A two-dimensional donor in a disc with a magnetic field, a flux line and a Robin wall: Temple and Lehmann bounds

In effective atomic units, H = ½(−i∇ + A)² − 1/r acts in the 2D continuum region r < 1, with ∂ψ/∂r = −2ψ at r = 1. The vector potential A_φ = r + 0.5/r describes a uniform field B = 2 and a line of 0.5 flux quanta at the centre. States go as e^(imφ). The wave function is regular at r = 0. Enclose E, the second level with m = 0. Levels are counted within that sector.

Bounds, including intermediate ones, are rounded outwards (lower ones down, upper ones up). Gaps and percentages come from the printed numbers.

If E < ρ ≤ E₃, the third level, then (H − E)(H − ρ) ≥ 0. That gives Temple's E ≥ ⟨H⟩ − variance/(ρ − ⟨H⟩) whenever ⟨H⟩ < ρ. Here ½(m/r + A_φ)² = 0.125/r² + 0.5 + ½r², so the kinetic energy has angular momentum 1/2. A polynomial with two nodes whose local energy Hψ/ψ is proved to exceed 29.6 shows that E₃ does too. Rounding down, take ρ = 29.

Put r = x and write the radial function as r^(1/2) f(x). On 0 < x < 1,
  Hf = [−x f″ − 2f′ − (2 − x − x³)f]/(2x).
The measure is x² dx, and f needs f′(1) = −(5/2)f(1). The first three basis functions are
  f₁ = 7 − 5x,  Hf₁ = −2/x + 17/2 − (5/2)x + (7/2)x² − (5/2)x³
  f₂ = 9x − 7x²,  Hf₂ = −9/x + 12 + (23/2)x − (7/2)x² + (9/2)x³ − (7/2)x⁴
  f₃ = 11x² − 9x³,  Hf₃ = −33 + 43x + (29/2)x² − (9/2)x³ + (11/2)x⁴ − (9/2)x⁵
i, j | ⟨fᵢ, fⱼ⟩ | ⟨fᵢ, Hfⱼ⟩ | ⟨Hfᵢ, Hfⱼ⟩
1, 1 | 23/6 | 949/210 | 37721/5040
1, 2 | 167/60 | 6493/1680 | 133157/10080
2, 2 | 11/5 | 12893/2520 | 537143/13860
1, 3 | 227/105 | 2777/840 | 182849/13860
2, 3 | 101/56 | 2593/504 | 4364257/110880
3, 3 | 43/28 | 568/99 | 39567833/720720

The 2×2 secular equation 118608ε² − 1389272ε + 1414085 = 0 has roots 1.1262 and 10.588 (rounded up), so E ≤ 10.588. Lehmann's vector, which maximizes the Temple bound, is near
  f = 12f₁ − 17f₂ = 84 − 213x + 119x²,
  Hf = 129/x − 102 − (451/2)x + (203/2)x² − (213/2)x³ + (119/2)x⁴,
with ⟨H⟩ ≈ 10.58 and variance 19.94. Subtracting 19.94/18.42 ≈ 1.08 gives E ≥ 9.50.
The 3×3 secular equation ε³ − 43.7244ε² + 385.708ε − 380.305 ≈ 0 has roots 1.1261, 10.533 and 32.066 (rounded up), so E ≤ 10.533. Lehmann's vector is near
  f = 7f₁ − 3f₂ − 9f₃ = 49 − 62x − 78x² + 81x³,
  Hf = 13/x + 641/2 − 439x − (191/2)x² + (19/2)x³ − 39x⁴ + (81/2)x⁵,
with ⟨H⟩ ≈ 10.7469 and variance 10.900. Subtracting 10.900/18.253 ≈ 0.5972 gives E ≥ 10.149.

More polynomials close the gap, which is given relative to Δ = E₃ − E ≈ 19.3:
functions | Ritz upper | Temple with Ritz's vector | Lehmann lower | gap/Δ | seconds
2 | 10.6 | 9.5 | 9.5 | 0.057 | 0.002
3 | 10.54 | 9.85 | 10.15 | 0.020 | 0.003
4 | 10.3903 | 10.3804 | 10.3866 | 1.9e-4 | 0.004
5 | 10.3901 | 10.3845 | 10.3879 | 1.1e-4 | 0.006
7 | 10.3897626 | 10.3897539 | 10.3897586 | 2.1e-7 | 0.01
9 | 10.3897623678 | 10.3897623632 | 10.3897623659 | 9.8e-11 | 0.01

At ρ = 29, raising the lower bound from 10.15 to 10.3897623659 closes 61% of the 3-function gap.

Local-energy bounds on the lowest level at five values of m:
m | lower | upper
1 | 5.694 | 5.695
0 | 1.126 | 1.127
−1 | 0.126 | 0.127
−2 | 2.694 | 2.695
−3 | 6.036 | 6.037
So E lies above the lowest levels of m = 1, 0, −1, −2 and −3.